A one-dimensional mixture of two Bose gases and one Fermi gas with contact repulsion

Spinless particles fill an infinite line, with ħ = 1, total density 1 and pair potentials λc δ(x − x′). We bound the ground-state energy per particle, E, at λ = 0.05, 0.1, 0.5 and 10.

Species | Density | Mass | c with A | c with B | c with C
A (boson) | 0.5 | 1 | 4 | 4 | 0
B (boson) | 0.3 | 1 | 4 | 8 | 3
C (fermion) | 0.2 | 1 | 0 | 3 | –

Bounds on E and e(γ) are rounded outwards (lower ones down, upper ones up). Gaps come from the printed numbers.

A Lieb–Liniger gas of density n, inverse mass μ and coupling g has the energy density μn³e(γ)/2, with γ = g/(μn). Here e rises from γ at weak coupling to π²/3, and is enclosed from its integral equation, at the unrounded γ. The lowest state of any symmetry is bosonic, so this is a lower bound for any set of species that share μ and g. Split H into such pieces, where the μ's of those that hold a species add to at most its 1/mass, and the g's of those that hold a pair to at most its λc. The pieces' energies add to a lower bound. Like fermions never meet, so their coupling counts as ∞.

λ | Piece | n | μ | g | γ | e(γ) ≥ | Energy
0.05 | AB | 0.8 | 0.79 | 0.2 | 0.316 | 0.24734 | 0.05002
0.05 | BC | 0.5 | 0.16 | 0.15 | 1.88 | 1.0060 | 0.01006
0.05 | B | 0.3 | 0.05 | 0.05 | 3.33 | 1.4359 | 0.00097
0.05 | C | 0.2 | 0.84 | ∞ | ∞ | 3.2898 | 0.01105
So E ≥ 0.0721.
0.1 | AB | 0.8 | 0.77 | 0.4 | 0.649 | 0.4542 | 0.08953
0.1 | BC | 0.5 | 0.196 | 0.3 | 3.06 | 1.368 | 0.01676
0.1 | B | 0.3 | 0.034 | 0.1 | 9.80 | 2.296 | 0.00105
0.1 | C | 0.2 | 0.804 | ∞ | ∞ | 3.289 | 0.01058
So E ≥ 0.1179.
0.5 | AB | 0.8 | 0.87 | 1.98 | 2.84 | 1.310 | 0.2918
0.5 | BC | 0.5 | 0.13 | 1.5 | 23.1 | 2.789 | 0.0227
0.5 | A | 0.5 | 0.13 | 0.02 | 0.308 | 0.2413 | 0.0020
0.5 | C | 0.2 | 0.87 | ∞ | ∞ | 3.289 | 0.0114
So E ≥ 0.327. Unused coupling: AB 0.02, BB 0.52.
10 | AB | 0.8 | 1 | 40 | 50.0 | 3.042 | 0.77875
10 | C | 0.2 | 1 | ∞ | ∞ | 3.289 | 0.01316
So E ≥ 0.7919. Unused coupling: BB 40, BC 30.

From above, a group of species shares one Lieb–Liniger wavefunction, with μ averaged over its particles and g over its pairs. Groups that overlap are independent, and add the mean field λc n n′ for each two of their species. Separate domains divide the line; n is then the density inside one, and its energy is weighted by its share.

λ | Group | Domain (share) | n | μ | g | γ | e(γ) ≤ | Energy
0.05 | AB | 1 (1) | 0.8 | 1 | 0.228125 | 0.285 | 0.2258 | 0.05780
0.05 | C | 1 (1) | 0.2 | 1 | ∞ | ∞ | 3.290 | 0.01316
Mean field adds 0.00900, so E ≤ 0.0800.
0.1 | AB | 1 (1) | 0.8 | 1 | 0.45625 | 0.570 | 0.40836 | 0.10454
0.1 | C | 1 (1) | 0.2 | 1 | ∞ | ∞ | 3.2899 | 0.01316
Mean field adds 0.01800, so E ≤ 0.1357.
0.5 | A | 1 (0.6) | 5/6 | 1 | 2 | 2.40 | 1.182 | 0.2052
0.5 | C | 1 (0.6) | 1/3 | 1 | ∞ | ∞ | 3.290 | 0.0366
0.5 | B | 2 (0.4) | 0.75 | 1 | 4 | 5.33 | 1.823 | 0.1538
So E ≤ 0.396.
10 | A | 1 (0.63) | 50/63 | 1 | 40 | 50.4 | 3.0441 | 0.47936
10 | C | 1 (0.63) | 20/63 | 1 | ∞ | ∞ | 3.2899 | 0.03316
10 | B | 2 (0.37) | 30/37 | 1 | 80 | 98.7 | 3.1606 | 0.31167
So E ≤ 0.8242.

Method | λ = 0.05 | λ = 0.1 | λ = 0.5 | λ = 10
E ≥, pieces of one species (0.02 s per λ) | 0.0427 | 0.0637 | 0.145 | 0.2526
E ≥, pieces of up to two species (0.04 s) | 0.0721 | 0.1179 | 0.327 | 0.7919
E ≥, pieces of up to three species (0.04 s) | 0.0721 | 0.1179 | 0.327 | 0.7919
E ≤, all independent | 0.0818 | 0.1418 | 0.536 | 8.0527
E ≤, one group | 1.6450 | 1.6450 | 1.645 | 1.6450
E ≤, all apart | 0.1925 | 0.2948 | 0.736 | 1.5437
E ≤, best grouping | 0.0800 | 0.1357 | 0.396 | 0.8242
best gap/upper bound | 9.9% | 13% | 17% | 3.9%